Lower bounds from smaller clusters, for charges (+4, −1, −1, −1) of masses (∞, 10, 5, 1) in a plane

Four point charges move in a continuous plane, with H = Σ pᵢ²/2mᵢ + Σᵢ<ⱼ qᵢqⱼ/rᵢⱼ and ħ = 1. Particles 1 to 4 have charges +4, −1, −1, −1 and masses ∞, 10, 5, 1. E is the bottom of the spectrum. Labels such as 12 name groups of particles. Bound E by splitting H.

Bounds are rounded outwards (lower ones down, upper ones up). Gaps, and percentages of them, come from the printed numbers.

If H is split into pieces, E is at least the sum of their ground energies. An attraction −g/r with kinetic energy νk²/2, where the momentum k is conjugate to the separation, has the ground energy −2g²/ν. An isolated pair has ν = 1/mᵢ + 1/mⱼ:
attracting pairs | g | ν | energy alone
12 | 4 | 0.1 | −320
13 | 4 | 0.2 | −160
14 | 4 | 1 | −32

Drop the repulsions (23, 24, 34) and divide each particle's kinetic energy equally among its attractions. Rounded down, the pairs get ν₁₂ = 0.1; ν₁₃ = 0.2; ν₁₄ = 1, so E ≥ −2[16/0.1 + 16/0.2 + 16/1] = −512.0. Letting each k mix in the other particles' momenta was found to gain under 2%.

A triple can also keep part of a repulsion. Each takes a positive part of the kinetic form, which fixes its three ν (rounded here, with their shares of the isolated values; the rest of each is spent in triples that lack that pair). Its energy is at least inf (hφ)/φ for its Hamiltonian h and any φ > 0 (Barta). Here log φ is a polynomial of 255 terms in compactified distances, and Bernstein expansions verify the infimum. With optimized shares:
123: potential −3.84/r₁₂ − 3.68/r₁₃ + 1/r₂₃, with ν₁₂ = 0.09602 (96%), ν₁₃ = 0.18203 (91%), ν₂₃ = 0.27734 (92%). Its pair 12 alone would have −307.1, and the triple is above −399.53.
124: potential −0.16/r₁₂ − 2.04/r₁₄ + 1/r₂₄, with ν₁₂ = 0.003975 (4.0%), ν₁₄ = 0.503481 (50%), ν₂₄ = 0.504822 (46%). Its pair 14 alone would have −16.53, and the triple is above −18.83.
134: potential −0.32/r₁₃ − 1.96/r₁₄ + 1/r₃₄, with ν₁₃ = 0.01796 (9.0%), ν₁₄ = 0.49597 (50%), ν₃₄ = 0.49316 (41%). Its pair 14 alone would have −15.49, and the triple is above −15.95.
So E ≥ −399.53 − 18.83 − 15.95 ≥ −434.4.

From above, 200 correlated Gaussians give E ≤ −431.3, in ball arithmetic. Relative to that energy:
pieces | E ≥ | gap | seconds
pairs, equal shares | −512.0 | 19% | –
triples | −434.4 | 0.72% | 54
Thus −434.4 ≤ E ≤ −431.3, from the row for triples. Triples close 96% of the gap that pairs leave.

The rest is uncertified. The triples' own trial energies add up to −431.3, so all of their gap could come from bounding them, and not from the splitting. With the repulsions dropped, the best triples would give about −512. In the Gaussian state the repulsion is 52.1 (23), 8.46 (24) and 8.07 (34), or 85% of the pairs' gap of 80.7. Each triple's mean in that state exceeds its bound. The last column is the loss, relative to |E|, of the best splitting without that triple and its copies.
triple | mean | excess, over all copies | loss without it
123 | −398.67 | 0.86 | 13%
124 | −17.26 | 1.57 | 2.4%
134 | −15.47 | 0.48 | 2.2%

The relaxations' optimal ⟨1/r⟩, beside the Gaussian state's:
pairs | coupling | triples' optimum | Gaussians
12 | −4 | 160 | 156
13 | −4 | 68 | 68.2
14 | −4 | 8.7 | 8.62
23 | +1 | 52 | 52.1
24 | +1 | 8.4 | 8.46
34 | +1 | 7.9 | 8.07